Density-matrix bounds for H₃NF⁺ as the N–F bond stretches, (8e, 8o)

The model geometry is C3v, with these bond lengths in Å: N–F 1.34; each N–H 1.03. Angle: H1–N–H2 111°. From there N–F is set to r = 1.1, 1.34, 1.6, 1.9, 2.3, 2.7 and 3.4 Å, the pieces moving rigidly. At each point H is the Coulomb Hamiltonian of 8 electrons in the 8 natural orbitals of a ¹A′ CASSCF/cc-pVDZ solution, with 5 inner orbitals (4 a′, 1 a″) kept full. This finite model is defined by its integrals in double precision, and its lower bounds say nothing about the continuum.

Orbitals at 1.34 Å (Cs labels; main atomic weights):
1 (a′): σ(N–H); N 2s 59%, H 1s 31%
2 (a′): σ(N–H1); N 2p 66%, H1 1s 21%
3 (a″): σ(N–H2, N–H3); N 2p 66%, H2/H3 1s 32%
4 (a′): σ(N–F); F 2p 58%, N 2p 37%
5 (a′): σ*(N–F); N 2p 43%, F 2p 38%
6 (a′): σ*(N–H1); H1 1s 40%, N 2p 27%, non-valence 12%
7 (a″): σ*(N–H2, N–H3); H2/H3 1s 60%, N 2p 27%, non-valence 12%
8 (a′): σ*(N–H); H 1s 57%, N 2s 26%, non-valence 11%

E(r) is H's lowest singlet eigenvalue, in millihartree (mEh) from −155.279 hartree. The correlation energy will mean its depth below the restricted Hartree–Fock solution of H that is reached from Φ, the closed-shell determinant of these orbitals with most weight in that state. How do the lower bounds hold up along this path, and do MP2 or coupled cluster fall below them?

Energy bounds are rounded outwards (lower ones down, upper ones up), and MP2, CCSD and CCSD(T) energies towards E. The bounds' gaps, and the percentages that follow, come from the printed numbers.

⟨H⟩ is linear in the one- and two-electron density matrices (the moments), so its minimum under conditions that every state obeys is a lower bound, here certified in interval arithmetic. The minimizing moments are called the optimum. With annihilators a, occupations n = a†a and their total N, ⟨B†B⟩ ≥ 0 for any linear combination B of monomials aa (D), a†a† (Q) or a†a (G). For aaa (T1) or a†aa (T2), the three-electron terms cancel in ⟨B†B + BB†⟩ ≥ 0. The moments are spin-invariant, and obey the sum rules ⟨X(N − 8)⟩ = ⟨XS_z⟩ = 0 for X = 1 or a†a.

Full CI gives the trial state Ψ (¹A′), which is numerically exact, so the gaps below are the lower bounds' own slack.
r | natural occupations | weight of Φ | correlation energy | E ≤
1.1 Å | 1.99 1.98 1.98 1.98 0.02 0.02 0.02 0.01 | 0.96 | 103 | −25.015
1.34 Å | 1.98 1.98 1.98 1.96 0.04 0.02 0.02 0.02 | 0.95 | 122 | −121.893
1.6 Å | 1.98 1.98 1.98 1.88 0.12 0.02 0.02 0.02 | 0.91 | 150 | −105.366
1.9 Å | 1.98 1.98 1.98 1.71 0.29 0.02 0.02 0.02 | 0.83 | 194 | −68.648
2.3 Å | 1.98 1.98 1.98 1.41 0.59 0.02 0.02 0.02 | 0.69 | 265 | −40.970
2.7 Å | 1.98 1.98 1.98 1.20 0.80 0.02 0.02 0.02 | 0.58 | 326 | −32.340
3.4 Å | 1.98 1.98 1.98 1.05 0.95 0.02 0.02 0.02 | 0.51 | 385 | −30.226

Lower bounds, with each gap as a share of the correlation energy:
r | DQ | DQG | DQG+T1 | DQG+T1+T2
1.1 Å | −517 (478%) | −38.42 (13%) | −28.11 (3.0%) | −25.253 (0.23%)
1.34 Å | −705 (478%) | −137.56 (13%) | −125.79 (3.2%) | −122.228 (0.27%)
1.6 Å | −720 (410%) | −122.29 (11%) | −110.03 (3.1%) | −105.763 (0.26%)
1.9 Å | −685 (318%) | −86.34 (9.1%) | −73.57 (2.5%) | −69.039 (0.20%)
2.3 Å | −678 (240%) | −59.06 (6.8%) | −45.62 (1.8%) | −41.325 (0.13%)
2.7 Å | −685 (200%) | −50.36 (5.5%) | −36.63 (1.3%) | −32.680 (0.10%)
3.4 Å | −697 (173%) | −48.15 (4.7%) | −34.33 (1.1%) | −30.559 (0.086%)
mean seconds | 0.1 | 0.3 | 0.6 | 4.3

Next is the DQG optimum, uncertified. An eigenvalue is the least value of a condition's mean square over B with coefficients of norm 1 (– if above −10⁻⁵).
r | DQG gap | largest difference from Ψ's occupations | T1 eigenvalue | T2 eigenvalue | gap closed by T1
1.1 Å | 13.405 | 0.0049 | −0.0070 | −0.012 | 77%
1.34 Å | 15.667 | 0.0068 | −0.0084 | −0.014 | 75%
1.6 Å | 16.924 | 0.0069 | −0.0081 | −0.014 | 72%
1.9 Å | 17.692 | 0.0070 | −0.0079 | −0.014 | 72%
2.3 Å | 18.09 | 0.0070 | −0.0085 | −0.015 | 74%
2.7 Å | 18.02 | 0.0071 | −0.0088 | −0.015 | 76%
3.4 Å | 17.924 | 0.0071 | −0.0089 | −0.015 | 77%

At 1.34 Å, Ψ has the leading weights |22220000⟩ 0.948, |22202000⟩ 0.018, |20220200⟩ 0.0042 (digits are occupations of that point's natural orbitals, in order). The DQG optimum violates T1, for example on orbitals 1 [σ(N–H)], 4 [σ(N–F)], 5 [σ*(N–F)] and 8 [σ*(N–H)]. Take B₁ = a₄↑a₁↓a₁↑ and B₂ = a₈↓a₅↑a₄↑ (braces are anticommutators).
rounded mean of | Ψ | DQG
{B₁†, B₁} = n₁↑n₁↓n₄↑ + (1−n₁↑)(1−n₁↓)(1−n₄↑) = 1 − n₁↑ − n₁↓ − n₄↑ + n₁↑n₁↓ + n₁↑n₄↑ + n₁↓n₄↑ | 0.9659 | 0.9742
{B₂†, B₂} = n₄↑n₅↑n₈↓ + (1−n₄↑)(1−n₅↑)(1−n₈↓) | 0.0009 | −0.0002
{B₁†, B₂} = [n₄↑ + (1−n₄↑)]a†₁↑a†₁↓a₈↓a₅↑ = a†₁↑a†₁↓a₈↓a₅↑ | 0.0026 | 0.0408
The last column's −0.0002 for B₂ is already impossible, and the cross term makes it worse. For B = B₁ − 15B₂, ⟨B†B + BB†⟩ = 0.9742 − 225×0.0002 − 30×0.0408 = −0.2948, against 1.0904 in Ψ. Alone, this 2×2 block gives E ≥ −137.32, closing 1.5% of the gap.

That optimum also violates T2, for example on orbitals 1 [σ(N–H)], 4 [σ(N–F)], 5 [σ*(N–F)] and 8 [σ*(N–H)]. Take B₁ = a†₁↓a₈↓a₅↑ and B₂ = a†₈↑a₅↑a₄↑.
rounded mean of | Ψ | DQG
{B₁†, B₁} = (1−n₁↓)n₅↑n₈↓ + n₁↓(1−n₅↑)(1−n₈↓) = n₁↓ − n₁↓n₅↑ − n₁↓n₈↓ + n₅↑n₈↓ | 0.9681 | 0.9760
{B₂†, B₂} = n₄↑n₅↑(1−n₈↑) + (1−n₄↑)(1−n₅↑)n₈↑ | 0.0018 | 0.0000
{B₁†, B₂} = [n₅↑ + (1−n₅↑)]a†₈↑a†₈↓a₄↑a₁↓ = a†₈↑a†₈↓a₄↑a₁↓ | −0.0155 | −0.0406
In the last column B₂ has a mean square of about zero, which by Cauchy–Schwarz leaves no room for such a cross term. For B = B₁ + 15B₂, ⟨B†B + BB†⟩ = 0.9760 + 225×0.0000 − 30×0.0406 = −0.2420, against 0.9081 in Ψ. Alone, this 2×2 block gives E ≥ −137.33, closing 1.5% of the gap.

At 2.3 Å, where the DQG gap is largest in mEh, Ψ has the leading weights |22220000⟩ 0.685, |22202000⟩ 0.281, |20220200⟩ 0.0032. The DQG optimum violates T1, for example on orbitals 2 [σ(N–H1)], 6 [σ*(N–H1)] and 8 [σ*(N–H)]. Take B₁ = a₈↓a₈↑a₆↑ and B₂ = a₆↑a₂↓a₂↑.
rounded mean of | Ψ | DQG
{B₁†, B₁} = n₆↑n₈↑n₈↓ + (1−n₆↑)(1−n₈↑)(1−n₈↓) = 1 − n₆↑ − n₈↑ − n₈↓ + n₆↑n₈↑ + n₆↑n₈↓ + n₈↑n₈↓ | 0.9768 | 0.9826
{B₂†, B₂} = n₂↑n₂↓n₆↑ + (1−n₂↑)(1−n₂↓)(1−n₆↑) | 0.0018 | 0.0000
{B₁†, B₂} = [n₆↑ + (1−n₆↑)]a†₈↑a†₈↓a₂↓a₂↑ = a†₈↑a†₈↓a₂↓a₂↑ | −0.0275 | −0.0387
In the last column B₂ has a mean square of about zero, which by Cauchy–Schwarz leaves no room for such a cross term. For B = B₁ + 16B₂, ⟨B†B + BB†⟩ = 0.9826 + 256×0.0000 − 32×0.0387 = −0.2558, against 0.5576 in Ψ. Alone, this 2×2 block gives E ≥ −59.01, closing 0.3% of the gap.

That optimum also violates T2, for example on orbitals 1 [σ(N–H)], 2 [σ(N–H1)] and 3 [σ(N–H2, N–H3)]. For B = a†₁↓a₃↑a₂↑, {B†, B} = (1−n₁↓)n₂↑n₃↑ + n₁↓(1−n₂↑)(1−n₃↑) = n₁↓ − n₁↓n₂↑ − n₁↓n₃↑ + n₂↑n₃↑ has the mean 0.0038 in Ψ, but −0.0017 in that optimum. Alone, this inequality gives E ≥ −59.03, closing 0.2% of the gap.

At 3.4 Å, Ψ has the leading weights |22220000⟩ 0.507, |22202000⟩ 0.460, |20220200⟩ 0.0024. The DQG optimum violates T2, for example on orbitals 1 [σ(N–H)], 2 [σ(N–H1)] and 3 [σ(N–H2, N–H3)]. For B = a†₁↓a₃↑a₂↑, {B†, B} = (1−n₁↓)n₂↑n₃↑ + n₁↓(1−n₂↑)(1−n₃↑) = n₁↓ − n₁↓n₂↑ − n₁↓n₃↑ + n₂↑n₃↑ has the mean 0.004 in Ψ, but −0.003 in that optimum. Alone, this inequality, the better of two tried, gives E ≥ −48.10, closing 0.3% of the gap.

MP2, CCSD (iterated from the CISD amplitudes) and CCSD(T) are floating-point values for the same H, on the restricted Hartree–Fock solution that Φ relaxes to. A value below a lower bound is marked with the first rung that shows it. Unmarked values lie above E.
r | HOMO–LUMO gap (hartree) | MP2 | CCSD | CCSD(T)
1.1 Å | 1.47 | −7.9 | −24.58 | −24.81
1.34 Å | 1.22 | −100.3 | −121.11 | −121.57
1.6 Å | 0.83 | −73.3 | −104.08 | −104.87
1.9 Å | 0.57 | −18.0 | −66.88 | −67.99
2.3 Å | 0.38 | 31.9 | −39.00 | −40.51
2.7 Å | 0.28 | 39.0 | −30.40 | −33.19 < DQG+T1+T2
3.4 Å | 0.18 | −21.2 | −28.28 | −35.8 < DQG+T1
CCSD(T) is below this H's exact energy at 2.7 Å and 3.4 Å, at 3.4 Å by at least −30.559 − (−35.8) = 5.241 mEh (1.4% of the correlation energy).

One point's lower bound and another's upper bound enclose E(3.4 Å) − E(1.34 Å), which the trial energies put at 91.667.
conditions | at least | at most | width over that
DQG | −48.15 − (−121.893) = 73.743 | −30.226 − (−137.56) = 107.334 | 37%
DQG+T1 | −34.33 − (−121.893) = 87.563 | −30.226 − (−125.79) = 95.564 | 8.7%
DQG+T1+T2 | −30.559 − (−121.893) = 91.334 | −30.226 − (−122.228) = 92.002 | 0.73%
DQG+T1 proves that 1.34 Å is the lowest of these points in this orbital space, whereas DQG cannot rule out 1.6 Å.